Moment hierarchy for the spin-1/2 XYZ model in a field on the line graph of the sodalite net, J = (1, 1), η = 0.5, Δ = 0.2, h = 2.5

Spins 1/2 with Pauli matrices X, Y, Z sit on the infinite line graph of the sodalite net (a site on each of its bonds, with two sites joined if those bonds meet). Its 3D cell has twelve sites (A1 to A12), and A6(1,0,0) is A6 shifted by (1,0,0) cells. Each cell's 36 bonds form two symmetry classes:
class 1, J₁ = 1: A1–A3, A1–A5, A1–A6, A1–A10, A2–A3, A2–A7, A2–A10, A2–A11, A3–A6(1,0,0), A3–A7(0,−1,0), A4–A7, A4–A8, A4–A9, A4–A11, A5–A9(0,−1,0), A5–A10(0,0,1), A5–A12, A6–A8(−1,−1,−1), A6–A12, A7–A8(0,0,−1), A8–A12, A9–A11(−1,0,0), A9–A12, A10–A11(−1,−1,−1) (making a connected net)
class 2, J₂ = 1: A1–A2, A1–A12, A2–A4, A3–A8(0,−1,−1), A3–A10, A4–A12, A5–A6, A5–A11(−1,−1,0), A6–A7(−1,−1,0), A7–A11, A8–A9, A9–A10(0,1,1) (making squares)
H = Σ J (XᵢXⱼ + η YᵢYⱼ + Δ ZᵢZⱼ) − h Σ Zᵢ counts each bond once, with η = 0.5, Δ = 0.2 and h = 2.5. Bound the ground-state energy per site, e.

Bounds and proved ranges are rounded outwards (lower ends down, upper ends up). Gaps and percentages come from the printed numbers.

Let x₁, x₂ be the means of ⟨XX⟩ over each class, y₁, y₂ those of ⟨YY⟩ over each class, z₁, z₂ those of ⟨ZZ⟩ over each class and m that of ⟨Z⟩ over the sites. Then e = 2x₁ + x₂ + y₁ + 0.5 y₂ + 0.4 z₁ + 0.2 z₂ − 2.5 m. Squares give a first bound. Products are symmetrized, so that anticommuting strings cancel, and a string outside H is bounded by ±1.
Call A1 site 0 and A3, A5, A6, A10, A2, A12 sites 1 to 6, with T₁ = X₀X₁+X₀X₂+X₀X₃+X₀X₄, T₂ = X₀X₅+X₀X₆, T₃ = Y₀Y₁+Y₀Y₂+Y₀Y₃+Y₀Y₄, T₄ = Y₀Y₅+Y₀Y₆, T₅ = Z₀Z₁+Z₀Z₂+Z₀Z₃+Z₀Z₄, T₆ = Z₀Z₅+Z₀Z₆ and T₇ = Z₀. For V = −1.42 − 0.23 T₁ − 0.23 T₂ − 0.13 T₃ − 0.13 T₄ − 0.07 T₅ − 0.07 T₆ + T₇,
  0 ≤ V² = 2.0164 + 0.6532 T₁ + 0.6532 T₂ + 0.3692 T₃ + 0.3692 T₄ + 0.1988 T₅ + 0.1988 T₆ − 2.84 T₇ + 0.0529 T₁² + 0.1058 T₁T₂ + 0.0598 T₁T₃ + 0.0598 T₁T₄ + 0.0322 T₁T₅ + 0.0322 T₁T₆ − 0.46 T₁T₇ + 0.0529 T₂² + 0.0598 T₂T₃ + 0.0598 T₂T₄ + 0.0322 T₂T₅ + 0.0322 T₂T₆ − 0.46 T₂T₇ + 0.0169 T₃² + 0.0338 T₃T₄ + 0.0182 T₃T₅ + 0.0182 T₃T₆ − 0.26 T₃T₇ + 0.0169 T₄² + 0.0182 T₄T₅ + 0.0182 T₄T₆ − 0.26 T₄T₇ + 0.0049 T₅² + 0.0098 T₅T₆ − 0.14 T₅T₇ + 0.0049 T₆² − 0.14 T₆T₇ + T₇².
On average T₁ = 4x₁, T₂ = 2x₂, T₃ = 4y₁, T₄ = 2y₂, T₅ = 4z₁, T₆ = 2z₂, T₇ = m, T₁² ≤ 12 + 4x₂, T₁T₂ ≤ 4 + 4x₁, T₁T₃ = −4z₁, T₁T₄ = 0, T₁T₅ = −4y₁, T₁T₆ = 0, T₁T₇ = 0, T₂² ≤ 4, T₂T₃ = 0, T₂T₄ = −2z₂, T₂T₅ = 0, T₂T₆ = −2y₂, T₂T₇ = 0, T₃² ≤ 12 + 4y₂, T₃T₄ ≤ 4 + 4y₁, T₃T₅ = −4x₁, T₃T₆ = 0, T₃T₇ = 0, T₄² ≤ 4, T₄T₅ = 0, T₄T₆ = −2x₂, T₄T₇ = 0, T₅² ≤ 12 + 4z₂, T₅T₆ ≤ 4 + 4z₁, T₅T₇ = 4m, T₆² ≤ 4, T₆T₇ = 2m and T₇² = 1, so 2.9632 x₁ + 1.4816 x₂ + 1.4832 y₁ + 0.7416 y₂ + 0.5952 z₁ + 0.2976 z₂ − 3.68 m ≥ −4.8092.
Multiplying by 0.6749 gives e ≥ −3.24573 + R, with the remainder R = 0.00014 x₁ + 0.00007 x₂ − 0.00102 y₁ − 0.00051 y₂ − 0.00171 z₁ − 0.00086 z₂ − 0.01637 m (rounded away from zero). Since x₁ ≥ −1, x₂ ≥ −1, y₁ ≤ 1, y₂ ≤ 1, z₁ ≤ 1, z₂ ≤ 1 and m ≤ 1, R ≥ −0.02068. So e ≥ −3.2665.

Any state bounds e from above. These repeat a unit along the given cell vectors, perhaps with commuting or disjoint gates on top, so that interval arithmetic can evaluate them on the infinite lattice.
optimized unit | repeated by | e ≤
twelve unentangled spins | (1,0,0) (0,1,0) (0,0,1) | −1.9765
twelve spins with 36 commuting gates exp(−iθSᶻSᶻ), one a bond, in local axes | (1,0,0) (0,1,0) (0,0,1) | −1.9808
one 12-site cluster | (1,0,0) (0,1,0) (0,0,1) | −1.9812
one 12-site cluster joined by two 4-site gates | (1,0,0) (0,1,0) (0,0,1) | −1.9828

The matrix ⟨P†Q⟩ over any list of operators is positive semidefinite in every state. A ground state averaged over symmetries keeps its energy, so entries can be equated under translations and 48 point operations, and many vanish or coincide by spin symmetries and time reversal. Optimizing over the remaining entries, or moments, is a semidefinite program, whose dual certificate is verified in interval arithmetic. The list is centred on A1, with 1 included, and reach is the sum of an operator's sites' distances from the centre, in bonds. For example, with A1, A3, A2, A5 as sites 0 to 3, the matrix's real part includes
P \ Q | X₀ | X₁ | X₂ | iZ₀Y₂ | iZ₀Y₃
X₀ | 1 | x₁ | x₂ | y₂ | y₁
X₁ | x₁ | 1 | x₁ | 0 | 0
X₂ | x₂ | x₁ | 1 | −z₂ | 0
iZ₀Y₂ | y₂ | 0 | −z₂ | 1 | ⟨Y₂Y₃⟩
iZ₀Y₃ | y₁ | 0 | 0 | ⟨Y₂Y₃⟩ | 1

rung | operators added (how many) | moments | e ≥ | relative gap to −1.9828 | seconds
1 | X, Y, Z to reach 1 (21); H's own bond strings to reach 1 (18) | 38 | −2.0340 | 2.6% | <0.1
2 | X, Y, Z to reach 3 (186); H's own bond strings to reach 3 (90) | 986 | −2.0340 | 2.6% | 0.6
3 | other Pauli strings on bonds to reach 2 (72) | 1350 | −2.0141 | 1.6% | 0.9
4 | H's own bond strings to reach 5 (282); other Pauli strings on bonds to reach 4 (300) | 4382 | −2.0137 | 1.6% | 17

Starting from rung 3's −2.0141, each group of operators is either dropped or extended by one shell, and the extensions' gains were used to choose rung 4:
operators | e ≥ if dropped | next reach (how many) | moments | e ≥ if extended
X, Y, Z | −2.0286 | 4 (378) | 2106 | −2.0140
H's own bond strings | −2.0247 | 4 (150) | 1863 | −2.0140
other Pauli strings on bonds | −2.0340 | 3 (180) | 1968 | −2.0138
Dropping other Pauli strings on bonds costs most, 0.0199 or 64% of that rung's gap. Of the extensions that were run, that of other Pauli strings on bonds gains most, 0.0003 or 0.96% of that rung's gap.

Rung 4 raises the −3.2665 worked out above to −2.0137, with a separate certificate that isn't printed. So −2.0137 ≤ e ≤ −1.9828, which is 0.0063 to 0.0372 below the unentangled state's −1.9765. Diagonalizing 12 sites with periods (1,0,0) (0,1,0) (0,0,1) gives an uncertified −2.0031. Minimizing and maximizing a mean under rung 3 and e ≤ −1.9828 bounds it too.
symmetry-averaged mean | rung 4, uncertified | best trial state | proved range
x₁ | −0.168 | −0.022 | −0.527 to 0.028
x₂ | −0.187 | −0.325 | −0.591 to 0.500
y₁ | −0.068 | 0.033 | not run
y₂ | −0.079 | 0.050 | not run
z₁ | 0.241 | 0.696 | not run
z₂ | 0.241 | 0.718 | not run
m | 0.611 | 0.838 | 0.504 to 0.950
XX on A1–A4 (2 steps) | 0.120 | not run | −0.653 to 0.669
XX on A1–A7 (2 steps) | 0.034 | not run | −0.534 to 0.318
XX on A1–A4(0,−1,0) (3 steps) | −0.035 | not run | −0.656 to 0.651
XX on A1–A7(0,0,1) (3 steps) | −0.004 | not run | not run
XX on A1–A1(0,1,0) (4 steps) | 0.009 | not run | not run

At other values of h, rung 3 and a state with commuting gates, its repeating unit and angles chosen afresh for each row, give these bounds, beside some of the rung's uncertified means:
h | e ≥ | e ≤ | relative gap | m | XX on A1–A4
1 | −1.4423 | −1.2699 | 14% | 0.20 | 0.14
1.5 | −1.5609 | −1.4170 | 10% | 0.27 | 0.15
2 | −1.7323 | −1.6447 | 5.3% | 0.46 | 0.09
3 | −2.4641 | −2.4530 | 0.45% | 0.97 | 0.04
3.5 | −2.9533 | −2.9464 | 0.23% | 0.98 | 0.03
4.5 | −3.9405 | −3.9372 | 0.084% | 0.99 | 0.02